Testing 13 moments of four fermion modes

The c are fermion operators, and n = c†c. Does any state have these means?
  (a) ⟨n₁⟩ = 0.7, ⟨n₂⟩ = 0.5, ⟨n₃⟩ = 0.9, ⟨n₄⟩ = 0.4, ⟨n₁n₂⟩ = 0.2, ⟨n₂n₄⟩ = 0.4, ⟨n₃n₄⟩ = 0.1, ⟨c†₂c₃⟩ = 0.1, ⟨c†₂c₄⟩ = −0.1, ⟨c†₃c₄⟩ = 0.2, ⟨n₄c†₁c₂⟩ = 0.4, ⟨n₄c†₂c₃⟩ = 0, ⟨c†₁c†₄c₃c₂⟩ = 0.2
  (b) ⟨n₁⟩ = 0.84, ⟨n₂⟩ = 0.8, ⟨n₃⟩ = 0.2, ⟨n₄⟩ = 0.16, ⟨n₁n₂⟩ = 0.54, ⟨n₂n₄⟩ = 0.1, ⟨n₃n₄⟩ = 0, ⟨c†₂c₃⟩ = −0.16, ⟨c†₂c₄⟩ = −0.32, ⟨c†₃c₄⟩ = −0.02, ⟨n₄c†₁c₂⟩ = 0, ⟨n₄c†₂c₃⟩ = 0, ⟨c†₁c†₄c₃c₂⟩ = 0.06
  (c) ⟨n₁⟩ = 0.4, ⟨n₂⟩ = 0.5, ⟨n₃⟩ = 0.2, ⟨n₄⟩ = 0.9, ⟨n₁n₂⟩ = 0, ⟨n₂n₄⟩ = 0.4, ⟨n₃n₄⟩ = 0.1, ⟨c†₂c₃⟩ = 0.2, ⟨c†₂c₄⟩ = −0.1, ⟨c†₃c₄⟩ = 0.2, ⟨n₄c†₁c₂⟩ = 0.4, ⟨n₄c†₂c₃⟩ = 0.3, ⟨c†₁c†₄c₃c₂⟩ = 0.2
  (d) ⟨n₁⟩ = 0.65, ⟨n₂⟩ = 0.75, ⟨n₃⟩ = 0.3, ⟨n₄⟩ = 0.4, ⟨n₁n₂⟩ = 0.45, ⟨n₂n₄⟩ = 0.05, ⟨n₃n₄⟩ = 0.05, ⟨c†₂c₃⟩ = −0.35, ⟨c†₂c₄⟩ = 0.25, ⟨c†₃c₄⟩ = −0.05, ⟨n₄c†₁c₂⟩ = −0.1, ⟨n₄c†₂c₃⟩ = −0.05, ⟨c†₁c†₄c₃c₂⟩ = −0.2

(a) For A = x₁·c†₂c₁ + x₂·c†₄c₂ + x₃·c†₄c₃ + x₄·n₄ with real x, every state has ⟨A†A⟩ = xᵀMx ≥ 0 (the G condition). Here Mᵢⱼ is the real part of ⟨Oᵢ†Oⱼ⟩, for the operators O in A. The given means are real, so the adjoint of each operator has the same mean:
  M₁₁ = ⟨n₁⟩ − ⟨n₁n₂⟩; M₁₂ = 0; M₁₃ = ⟨c†₁c†₄c₃c₂⟩; M₁₄ = ⟨n₄c†₁c₂⟩
  M₂₂ = ⟨n₂⟩ − ⟨n₂n₄⟩; M₂₃ = ⟨c†₂c₃⟩ − ⟨n₄c†₂c₃⟩; M₂₄ = ⟨c†₂c₄⟩
  M₃₃ = ⟨n₃⟩ − ⟨n₃n₄⟩; M₃₄ = ⟨c†₃c₄⟩
  M₄₄ = ⟨n₄⟩
With the given numbers, M = [[0.5, 0, 0.2, 0.4], [0, 0.1, 0.1, −0.1], [0.2, 0.1, 0.8, 0.2], [0.4, −0.1, 0.2, 0.4]]. No principal 2 × 2 minor is negative. Completing squares,
  10xᵀMx = (x₂ + x₃ − x₄)² + (1/3)(4x₁ + 3x₃ + 3x₄)² + (−x₁ + 2x₃)² − (4/3)x₁².

The squared forms are independent, so a negative coefficient makes xᵀMx negative for some x, and no state has these means. For example, A = −3n₄ + 2c†₂c₁ − 3c†₄c₂ + c†₄c₃ demands 4⟨n₁⟩ + 9⟨n₂⟩ + ⟨n₃⟩ + 9⟨n₄⟩ − 6⟨c†₂c₃⟩ + 18⟨c†₂c₄⟩ − 6⟨c†₃c₄⟩ − 4⟨n₁n₂⟩ − 9⟨n₂n₄⟩ − ⟨n₃n₄⟩ − 12⟨n₄c†₁c₂⟩ + 6⟨n₄c†₂c₃⟩ + 4⟨c†₁c†₄c₃c₂⟩ ≥ 0, but 4·0.7 + 9·0.5 + 0.9 + 9·0.4 − 6·0.1 + 18·(−0.1) − 6·0.2 − 4·0.2 − 9·0.4 − 0.1 − 12·0.4 + 4·0.2 = −0.3.

(b) With the given numbers, M = [[0.3, 0, 0.06, 0], [0, 0.7, −0.16, −0.32], [0.06, −0.16, 0.2, −0.02], [0, −0.32, −0.02, 0.16]]. Completing squares,
  50xᵀMx = (3/5)(5x₁ + x₃)² + (1/8)(−16x₂ − x₃ + 8x₄)² + (1/3)(3x₂ − 10x₃)² − (2887/120)x₃².

No state has these means: A = 2n₄ + c†₄c₂ + c†₄c₃ demands ⟨n₂⟩ + ⟨n₃⟩ + 4⟨n₄⟩ + 2⟨c†₂c₃⟩ + 4⟨c†₂c₄⟩ + 4⟨c†₃c₄⟩ − ⟨n₂n₄⟩ − ⟨n₃n₄⟩ − 2⟨n₄c†₂c₃⟩ ≥ 0, but 0.8 + 0.2 + 4·0.16 + 2·(−0.16) + 4·(−0.32) + 4·(−0.02) − 0.1 = −0.14.

(c) With the given numbers, M = [[0.4, 0, 0.2, 0.4], [0, 0.1, −0.1, −0.1], [0.2, −0.1, 0.1, 0.2], [0.4, −0.1, 0.2, 0.9]]. Completing squares,
  10xᵀMx = (x₂ − x₃ − x₄)² + (2x₁ + x₃ + 2x₄)² + (1/4)(−x₃ + 4x₄)² − (5/4)x₃².

No state has these means: A = c†₂c₁ − c†₄c₂ − 2c†₄c₃ demands ⟨n₁⟩ + ⟨n₂⟩ + 4⟨n₃⟩ + 4⟨c†₂c₃⟩ − ⟨n₁n₂⟩ − ⟨n₂n₄⟩ − 4⟨n₃n₄⟩ − 4⟨n₄c†₂c₃⟩ − 4⟨c†₁c†₄c₃c₂⟩ ≥ 0, but 0.4 + 0.5 + 4·0.2 + 4·0.2 − 0.4 − 4·0.1 − 4·0.3 − 4·0.2 = −0.3.

(d) With the given numbers, M = [[0.2, 0, −0.2, −0.1], [0, 0.7, −0.3, 0.25], [−0.2, −0.3, 0.25, −0.05], [−0.1, 0.25, −0.05, 0.4]]. Completing squares,
  20xᵀMx = (2x₁ − 2x₃ − x₄)² + (−6x₂ + x₃ − 3x₄)² − (1/2)(13x₂ + 2x₄)² + (125/2)x₂².

No state has these means: A = c†₂c₁ + c†₄c₂ + 2c†₄c₃ demands ⟨n₁⟩ + ⟨n₂⟩ + 4⟨n₃⟩ + 4⟨c†₂c₃⟩ − ⟨n₁n₂⟩ − ⟨n₂n₄⟩ − 4⟨n₃n₄⟩ − 4⟨n₄c†₂c₃⟩ + 4⟨c†₁c†₄c₃c₂⟩ ≥ 0, but 0.65 + 0.75 + 4·0.3 + 4·(−0.35) − 0.45 − 0.05 − 4·0.05 − 4·(−0.05) + 4·(−0.2) = −0.1.